20 spin-polarized electrons on Haldane's sphere at 2l = 46 with V₁, V₃, V₅ and V₇ repulsion

N = 20 spin-polarized electrons share the 47 orbitals of one Landau level on a sphere, a finite shell with l = 23. That is the value 2l = (5/2) N − 4 of Jain's ν = 2/5 state. With n_m the number of pairs of angular momentum 2l − m (m odd), and Haldane's pseudopotentials V_m as coefficients,
H = n₁ + 0.6 n₃ + 0.4 n₅ + 0.2 n₇.
Bound the ground-state energy E.

Bounds are rounded outwards (lower ones down, upper ones up), and the certificate's constant down. Gaps come from the printed numbers, and the shares of the excess are rounded to sum to 100%.

The 23 numbers n_m ≥ 0 sum to 190. Spread evenly over the pair states they give 33.78, the mean energy of all 9.8×10¹² states. The occupations 11000000000011111111111000000000000001111111000 of the L_z orbitals give E ≤ 27.90. An unrestricted determinant (1 s) gives E ≤ 27.64. Gaps to the best upper bound are given as shares of the 6.14 gained below that mean.

Minimizing ⟨H⟩ over mean n_m, under conditions that every state obeys, bounds E from below. The rank-k density multipole has the square G_k = 20 + 2 Σ R_k(m) n_m ≥ 0, where the 6j symbol in R_k(m) = 47(−1)^m{23 23 46−m; 23 23 k} makes it a polynomial in x = (46 − m)(47 − m)/1104 − 1: R₁ = x, R₂ = (1104 x² + x − 368)/735.
The G_k with k ≤ 2 leave the bound at the trivial 0.
With G₁, …, G₃ alone, the minimum 18.37 has n₁ ≈ 18.37, n₉ ≈ 95.06, n₂₇ ≈ 48.69 and n₂₉ ≈ 27.88, where R₃ ≈ 0.370, −0.362, 0.280, 0.142 and G₁ = G₂ = G₃ = 0. Dually, with rounded multipliers, every V_m ≥ 0.1620 + 0.4726 R₁ + 0.4985 R₂ + 0.2705 R₃, and Σ R_k n_m ≥ −10, so E ≥ 190·0.1620 − 10·1.2416 ≥ 18.36.
With G₁, …, G₄ alone, the minimum 19.19 has n₁ ≈ 19.20, n₉ ≈ 91.73, n₂₅ ≈ 34.33, n₂₇ ≈ 37.20 and n₄₅ ≈ 7.54, where R₄ ≈ 0.085, 0.114, −0.393, −0.430, 0.982 and G₁ = G₂ = G₃ = G₄ = 0. Dually, again with rounded multipliers, every V_m ≥ 0.1711 + 0.4425 R₁ + 0.4909 R₂ + 0.3094 R₃ + 0.0899 R₄, so E ≥ 190·0.1711 − 10·1.3327 ≥ 19.18.
With G₁, …, G₈ alone, the minimum 21.41 has n₁ ≈ 8.92, n₃ ≈ 20.83, n₉ ≈ 68.05, n₁₇ ≈ 14.06, n₁₉ ≈ 25.55, n₂₉ ≈ 23.76, n₃₁ ≈ 26.47 and n₄₅ ≈ 2.37, where R₈ ≈ −0.457, 0.265, −0.225, −0.048, −0.252, 0.281, 0.080, 0.935 and G₁ = G₂ = G₃ = G₄ = G₆ = G₇ = G₈ = 0.
With G₁, …, G₁₀ alone, the minimum 21.44 has n₁ ≈ 8.78, n₃ ≈ 21.11, n₉ ≈ 67.67, n₁₇ ≈ 15.91, n₁₉ ≈ 23.38, n₂₉ ≈ 29.40, n₃₁ ≈ 20.02, n₃₉ ≈ 0.952 and n₄₁ ≈ 2.77, where R₉ ≈ −0.424, 0.335, 0.089, −0.250, −0.050, −0.307, −0.263, 0.289, −0.085 and G₁ = G₂ = G₃ = G₄ = G₆ = G₇ = G₈ = G₉ = 0.
Each row gives the bound, and the multipole that its minimum violates most, both from unrounded n_m.
conditions | E ≥ | gap | worst multipole | time
G_k, k ≤ 2 | 0.00 | 450% | G₃ = −172 | 1 ms
G_k, k ≤ 3 | 18.37 | 151% | G₇ = −75 | 2 ms
G_k, k ≤ 4 | 19.19 | 138% | G₇ = −99 | 3 ms
G_k, k ≤ 5 | 19.19 | 138% | G₇ = −99 | 4 ms
G_k, k ≤ 6 | 19.19 | 138% | G₇ = −99 | 4 ms
G_k, k ≤ 8 | 21.41 | 101% | G₁₂ = −32 | 7 ms
G_k, k ≤ 10 | 21.44 | 101% | G₁₂ = −41 | 9 ms
G_k, k ≤ 12 | 21.63 | 98% | G₁₉ = −26 | 10 ms
G_k, k ≤ 16 | 22.37 | 86% | G₁₈ = −24 | 30 ms
G_k, k ≤ 20 | 22.56 | 83% | G₂₆ = −6.6 | 90 ms
G_k, k ≤ 28 | 22.72 | 80% | all ≥ 0 | 0.2 s

A rounded certificate for the full linear program subtracts
0.2518 G₁ + 0.2394 G₂ + 0.1249 G₃ + 0.014 G₄ + 0.0172 G₆ + 0.0252 G₇ + 0.0045 G₈ + 0.019 G₁₂ + 0.0286 G₁₃ + 0.027 G₁₄ + 0.0082 G₁₇ + 0.0206 G₁₈ + 0.0066 G₁₉ + 0.0054 G₂₅ + 0.0232 G₂₆ + 0.0318 G₂₇ + 0.0229 G₂₈
from H, leaving the constant −17.40600 and pair energies ≥ 0.21115. So E ≥ 190·0.21115 − 17.40600 ≥ 22.71. The best trial state's excess of 4.93 over that sits, by unrounded values, in G₂ (12%), n₁₅ (11%), G₃ (11%), G₁₃ (8%), G₁₄ (8%) and G₂₇ (6%), with the other 44% in smaller terms. The unrounded certificate, which isn't printed, proves the stronger 22.72.

For cubic O, O†O + OO† has no three-body part, so it constrains the n_m too. Its positivity for O = a†a†a† (T1: 65 blocks up to 8×8, 0.2 s) gives 23.45 (gap 68%). Adding O = a†a†a (T2: 69 blocks up to 23×23, 0.8 s) gives 25.70 (gap 32%). In all, 25.70 ≤ E ≤ 27.64, with the lower bound from the run with T2, whose own certificate isn't printed.

The mean n_m for m ≤ 19 at each optimum, and the structure factor from all the unrounded n_m (uncertified):
m | x | spread evenly | linear program | + T1, T2 | best trial
1 | 0.88 | 15.99 | 5.51 | 7.01 | 12.13
3 | 0.71 | 15.29 | 27.68 | 22.97 | 10.82
5 | 0.56 | 14.59 | 0.93 | 7.25 | 13.99
7 | 0.41 | 13.89 | 1.18 | 10.06 | 17.08
9 | 0.27 | 13.18 | 45.84 | 26.09 | 17.56
11 | 0.14 | 12.48 | 15.77 | 14.92 | 15.29
13 | 0.02 | 11.78 | 8.86 | 11.40 | 12.45
15 | −0.10 | 11.07 | 0 | 5.77 | 9.75
17 | −0.21 | 10.37 | 2.59 | 8.57 | 7.96
19 | −0.32 | 9.67 | 12.94 | 10.65 | 7.30
G_k/20 for k = 1, …, 12, linear program: 0, 0, 0, 0, 2.18, 0, 0, 0, 2.66, 3.21, 0.32, 0.
+ T1, T2: 0.01, 0.04, 0.11, 0.35, 1.19, 0.49, 0.43, 0.63, 1.74, 1.87, 0.74, 0.43.
Best trial: 0.04, 0.12, 0.21, 0.31, 1.84, 0.48, 0.55, 0.57, 0.66, 0.67, 0.71, 0.70.

Adding ⟨H⟩ ≤ 27.64 and extremizing each quantity proves that every ground state has 2.41 ≤ ⟨n₁⟩ ≤ 18.04, 3.18 ≤ ⟨n₃⟩ ≤ 29.89, 0.88 ≤ ⟨G₅⟩ ≤ 53.36 and G₁ ≤ 8.31. As L(L + 1) = 552 G₁, its angular momentum is L ≤ 67, out of a possible 270.